Sums of squares for a spin-½ chain with XIX, XZ, ZX and X terms

Each site n ∈ ℤ has a spin ½, with Pauli matrices Xₙ, Yₙ, Zₙ, and

H = Σₙ [XₙXₙ₊₂ − XₙZₙ₊₁ − ZₙXₙ₊₁ + 0.5 Xₙ].

Bound the ground-state energy per site, e, by writing H as a constant plus squares.

Bounds are rounded outwards (lower ones down, upper ones up), but values after ≈ are rounded to the nearest. Gaps come from the printed numbers.

Term by term, e ≥ −3.5. Anticommuting terms do better: (−X₁Z₂ + 0.5X₂)² = 1.25 and (X₁X₃ − Z₁X₂)² = 2, so e ≥ −√1.25 − √2 ≥ −2.533.

A square A†A has a nonnegative mean, and a Pauli string's lies in [−1, 1]. Write ≃ for equality once summed over translates.
A = 1 − X₁Z₂ − Z₂X₃ + X₁X₃ has A†A = 4 − 4X₁Z₂ − 4Z₂X₃ + 4X₁X₃ ≃ 4 − 4X₁Z₂ − 4Z₁X₂ + 4X₁X₃.
The summand of H is then ≃ 0.25 A†A − 1 + 0.5 X₁, so e ≥ −1 − 0.5 = −1.5.

A better choice:
B = 1 + X₁ + X₃ + X₁X₃ has B†B = 4 + 4X₁ + 4X₃ + 4X₁X₃ ≃ 4 + 8X₁ + 4X₁X₃.
C = 8 + 4X₂ + 2iX₁Y₂ − 5X₁Z₂ − 7Z₂X₃ + 4X₁X₃ has C†C = 174 + 44X₂ − 152X₁Z₂ − 152Z₂X₃ + 134X₁X₃ + 4X₁X₂X₃ ≃ 174 + 44X₁ − 152X₁Z₂ − 152Z₁X₂ + 134X₁X₃ + 4X₁X₂X₃.
The summand of H is then ≃ (1/38) B†B + (1/152) C†C − 5/4 + (1/76) X₁X₃ − (1/38) X₁X₂X₃, so e ≥ −5/4 − 1/76 − 1/38 = −49/38 ≈ −1.2895.

Matrix-product states of bond dimension χ give e ≤ −1.162 (χ = 2), −1.1765 (χ = 4) and −1.1767 (χ = 8 to 32). From its unrounded means, the best has ⟨B†B⟩ = 1.08 and ⟨C†C⟩ = 6.9. With their weights these contribute 0.028 + 0.045 = 0.073 to its excess of about 0.113 over −49/38, and the leftover strings the rest. The best product state found has −1.0000, which puts the correlation energy at about 0.1767. Gaps to −1.1767 below are fractions of that.

A semidefinite program finds the best squares built from all strings, of limited length, in a window of sites, with leftover terms of H bounded by their size:

most factors | most sites spanned | window | strings | e ≥ | gap | time
1 | 1 | 4 | 13 | −1.548 | 210% | 0.02 s
1 | 1 | 12 | 37 | −1.544 | 208% | 0.03 s
2 | 2 | 4 | 40 | −1.368 | 108% | 0.04 s
2 | 2 | 10 | 112 | −1.336 | 90% | 0.4 s
2 | 3 | 6 | 100 | −1.1833 | 3.7% | 0.3 s
3 | 3 | 4 | 112 | −1.209 | 18% | 0.2 s
3 | 3 | 6 | 208 | −1.1786 | 1.1% | 3 s
2 | 3 | 10 | 184 | −1.1808 | 2.3% | 3 s

So −1.1786 ≤ e ≤ −1.1767. The lower bound comes from the row (3, 3, 6), by a separate certificate that is not printed. The row (2, 3, 6) falls from −1.1833 to −1.205 when the squares may not use XₙXₙ₊₂ anywhere, −1.203 without XₙZₙ₊₁, −1.203 without ZₙXₙ₊₁, −1.203 without the identity, −1.188 without Yₙ, −1.1865 without Xₙ, −1.1862 without XₙXₙ₊₁ and −1.1853 without Zₙ. Other strings, which it uses no more than these, were not tested.

uncertified mean | best row's optimum | trial state
XₙXₙ₊₂ | 0.243 | 0.254
XₙZₙ₊₁ | 0.589 | 0.592
ZₙXₙ₊₁ | 0.589 | 0.592
Xₙ | −0.489 | −0.492
XₙXₙ₊₁Xₙ₊₂ | 0.154 | 0.146